Moment hierarchy for the spin-1 Heisenberg model on the stacked Union Jack lattice, J = (0.2, 1, 1, 1)

Spins 1 sit on the infinite stacked Union Jack lattice (identical layers directly above each other). Its 3D cell has two sites (A, B), and A(1,0,0) is A shifted by (1,0,0) cells. Each cell's eight bonds form four symmetry classes:
class 1, J₁ = 0.2: A–A(1,0,0), A–A(0,1,0) (in a layer, making sheets)
class 2, J₂ = 1: A–B, A–B(1,0,0), A–B(0,−1,0), A–B(1,−1,0) (in a layer, making sheets)
class 3, J₃ = 1: A–A(0,0,1) (between layers, making chains)
class 4, J₄ = 1: B–B(0,0,1) (between layers, making chains)
H = Σ J Sᵢ·Sⱼ counts each bond once, with ħ = 1. Bound the ground-state energy per site, e.

Bounds and proved ranges are rounded outwards (lower ends down, upper ends up), and a tiny safety margin can shift even round values. Gaps and percentages come from the printed numbers.

Let c₁, c₂, c₃, c₄ be the means of ⟨S·S⟩ over each class. Then e = 0.2 c₁ + 2c₂ + 0.5 c₃ + 0.5 c₄. Squares give a first bound. Their four-spin terms cancel by S×S = iS, and an unbonded pair is given its extreme S·S.
Let S be A's spin, and L₁ the sum over A(1,0,0), A(−1,0,0), A(0,1,0), A(0,−1,0), L₂ the sum over B, B(1,0,0), B(0,−1,0), B(1,−1,0) and L₃ the sum over A(0,0,1), A(0,0,−1). For U = −6.1 S − 0.8 L₂ − L₃ + iS×(0.8 L₂ + L₃) and V = 6.1 + S·(0.8 L₂ + L₃),
  0 ≤ U†·U + V² = 111.63 + 27.36 S·L₂ + 33.6 S·L₃ + 1.92 L₂² + 4.8 L₂·L₃ + 3L₃².
On average S·L₂ = 4c₂, S·L₃ = 2c₃, L₂² ≤ 20, L₂·L₃ ≤ 8 and L₃² ≤ 6, so 109.44 c₂ + 67.2 c₃ ≥ −206.43.
Let S be B's spin, and L₂ the sum over A, A(−1,0,0), A(0,1,0), A(−1,1,0) and L₄ the sum over B(0,0,1), B(0,0,−1). For U = −6.5 S − L₂ − 0.8 L₄ + iS×(L₂ + 0.8 L₄) and V = 6.5 + S·(L₂ + 0.8 L₄),
  0 ≤ U†·U + V² = 126.75 + 36S·L₂ + 29.28 S·L₄ + 3L₂² + 4.8 L₂·L₄ + 1.92 L₄².
On average S·L₂ = 4c₂, S·L₄ = 2c₄, L₂² ≤ 12 + 8c₁, L₂·L₄ ≤ 8 and L₄² ≤ 6, so 24c₁ + 144c₂ + 58.56 c₄ ≥ −212.67.
Multiplying by 0.00731 and 0.008333 and adding gives e ≥ −3.28119 + R, with the remainder R = 0.000008 c₁ + 0.00005 c₂ + 0.00877 c₃ + 0.01202 c₄ (rounded away from zero). Since c₁ ≥ −2, c₂ ≥ −2, c₃ ≥ −2 and c₄ ≥ −2, R ≥ −0.0417. So e ≥ −3.3229.

Any state bounds e from above. These repeat a unit along the given cell vectors, perhaps with commuting or disjoint gates on top, so that interval arithmetic can evaluate them on the infinite lattice.
optimized unit | repeated by | e ≤
four unentangled spins | (1,0,0) (0,1,0) (0,0,2) | −2.8 + 10⁻⁶
four spins with 16 commuting gates exp(−iθSᶻSᶻ), one a bond, in local axes | (1,0,0) (0,1,0) (0,0,2) | −3.0727
one 8-site cluster | (1,1,0) (1,0,−2) (1,−1,0) | −2.9505
two 10-site clusters joined by six 3-site and one 2-site gate | (2,−1,0) (1,2,0) (0,0,2) | −3.0159

The matrix ⟨P†Q⟩ over any list of operators is positive semidefinite in every state. A ground state averaged over symmetries keeps its energy, so entries can be equated under translations and 16 point operations, and many vanish or coincide by spin symmetries and time reversal. Optimizing over the remaining entries, or moments, is a semidefinite program, whose dual certificate is verified in interval arithmetic. Lists are centred on A and B, with 1 included, and reach is the sum of an operator's sites' distances from the centre, in bonds. For example, with A, A(1,0,0), B as sites 0 to 2, the matrix's real part, summed over components, includes
P \ Q | S₀ | S₁ | S₂ | iS₀×S₁ | iS₀×S₂
S₀ | 2 | c₁ | c₂ | −c₁ | −c₂
S₁ | c₁ | 2 | ⟨S₁·S₂⟩ | c₁ | 0
S₂ | c₂ | ⟨S₁·S₂⟩ | 2 | 0 | c₂
iS₀×S₁ | −c₁ | c₁ | 0 | 4 − c₁ − ⟨(S₀·S₁)²⟩ | 2⟨S₁·S₂⟩ − Re⟨(S₀·S₁)(S₀·S₂)⟩
iS₀×S₂ | −c₂ | 0 | c₂ | 2⟨S₁·S₂⟩ − Re⟨(S₀·S₁)(S₀·S₂)⟩ | 4 − c₂ − ⟨(S₀·S₂)²⟩

rung | operators added (how many at each centre) | moments | e ≥ | relative gap to −3.0727 | uncertified c₁, c₂, c₃, c₄ | seconds
1 | Sᵢ to reach 1 (11+7) | 13 | −5.6001 | 82% | 2.00, −2.00, −2.00, −2.00 | <0.1
2 | Sᵢ to reach 2 (45+33) | 51 | −5.6001 | 82% | 2.00, −2.00, −2.00, −2.00 | <0.1
3 | Sᵢ·Sⱼ on bonds to reach 3 (76+48) | 216 | −5.6001 | 82% | 2.00, −2.00, −2.00, −2.00 | <0.1
4 | Sᵢ×Sⱼ on bonds to reach 2 (18+10) | 238 | −3.2722 | 6.5% | 0.90, −1.14, −1.20, −1.15 | 0.1
5 | rank-2 SᵢSⱼ on bonds to reach 2 (18+10) | 238 | −3.2722 | 6.5% | 0.90, −1.14, −1.20, −1.15 | 0.1
6 | products of spins two steps apart to reach 2 (213+111) | 1099 | −3.1916 | 3.9% | 0.88, −1.11, −1.16, −1.13 | 1
7 | three-spin products to reach 2 (180+60) | 1383 | −3.1818 | 3.6% | 0.89, −1.11, −1.15, −1.13 | 3
8 | Sᵢ to reach 3 (119+99); Sᵢ×Sⱼ on bonds to reach 4 (108+76); rank-2 SᵢSⱼ on bonds to reach 3 (76+48); products of spins two steps apart to reach 3 (429+255) | 4479 | −3.1494 | 2.5% | 0.90, −1.10, −1.13, −1.11 | 40
Rank 2 is the symmetric traceless part of the tensor product, and pairs two steps apart get all three products. Three-spin products live on connected triples, as Sᵢ(Sⱼ·Sₖ) and Sᵢ·(Sⱼ×Sₖ). The levels of a bond require −c₁ ≥ −1, but rungs 1, 2 and 3 have −2.00, −2.00 and −2.00. Rung 4 has −0.90.

Starting from rung 7's −3.1818, each group of operators is either dropped or extended by one shell, and the extensions' gains were used to choose rung 8:
operators | e ≥ if dropped | next reach (how many) | moments | e ≥ if extended
Sᵢ | −3.2501 | 3 (119+99) | 2262 | −3.1597
Sᵢ·Sⱼ on bonds | −3.1964 | 4 (108+76) | 1583 | −3.1814
Sᵢ×Sⱼ on bonds | −3.2262 | 3 (76+48) | 1998 | −3.1670
rank-2 SᵢSⱼ on bonds | −3.1818 | 3 (76+48) | 1998 | −3.1818
products of spins two steps apart | −3.2464 | 3 (429+255) | 2574 | −3.1775
three-spin products | −3.1916 | not run | – | –
Dropping Sᵢ costs most, 0.0683 or 63% of that rung's gap. Of the extensions that were run, that of Sᵢ gains most, 0.0221 or 20% of that rung's gap.

Rung 8 raises the −3.3229 worked out above to −3.1494, with a separate certificate that isn't printed. So −3.1494 ≤ e ≤ −3.0727, which is 0.2727 to 0.3494 below the unentangled state's −2.8. Minimizing and maximizing a mean under rung 7 and e ≤ −3.0727 bounds it too.
symmetry-averaged mean | rung 8, uncertified | best trial state | proved range
c₁ | 0.898 | 0.931 | 0.470 to 0.995
c₂ | −1.104 | −1.084 | −1.178 to −0.957
c₃ | −1.132 | −1.100 | not run
c₄ | −1.109 | −1.083 | −1.304 to −0.842
S·S on A–B(0,0,1) (2 steps) | 0.920 | not run | 0.755 to 0.993
S·S on A–A(1,0,1) (2 steps) | −0.878 | not run | −1.053 to −0.429
S·S on A–A(1,1,1) (3 steps) | −0.892 | not run | −1.152 to −0.389
S·S on A–B(0,0,2) (3 steps) | −0.904 | not run | not run
S·S on A–A(1,1,2) (4 steps) | 0.897 | not run | not run

At other values of the spin S, rung 7 and a state with commuting gates, its repeating unit and angles chosen afresh for each row, give these bounds, beside the rung's uncertified means, all divided by S²:
S | e/S² ≥ | e/S² ≤ | relative gap | c₁ | c₂ | c₃ | c₄ | S·S on A–B(0,0,1)
1/2 | −3.6160 | −3.3650 | 7.5% | 0.78 | −1.23 | −1.32 | −1.28 | 0.87
3/2 | −3.0468 | −2.9795 | 2.3% | 0.93 | −1.07 | −1.09 | −1.08 | 0.95
2 | −2.9821 | −2.9337 | 1.6% | 0.95 | −1.05 | −1.07 | −1.06 | 0.96
5/2 | −2.9442 | −2.9066 | 1.3% | 0.96 | −1.04 | −1.05 | −1.05 | 0.97
3 | −2.9193 | −2.8885 | 1.1% | 0.97 | −1.04 | −1.04 | −1.04 | 0.98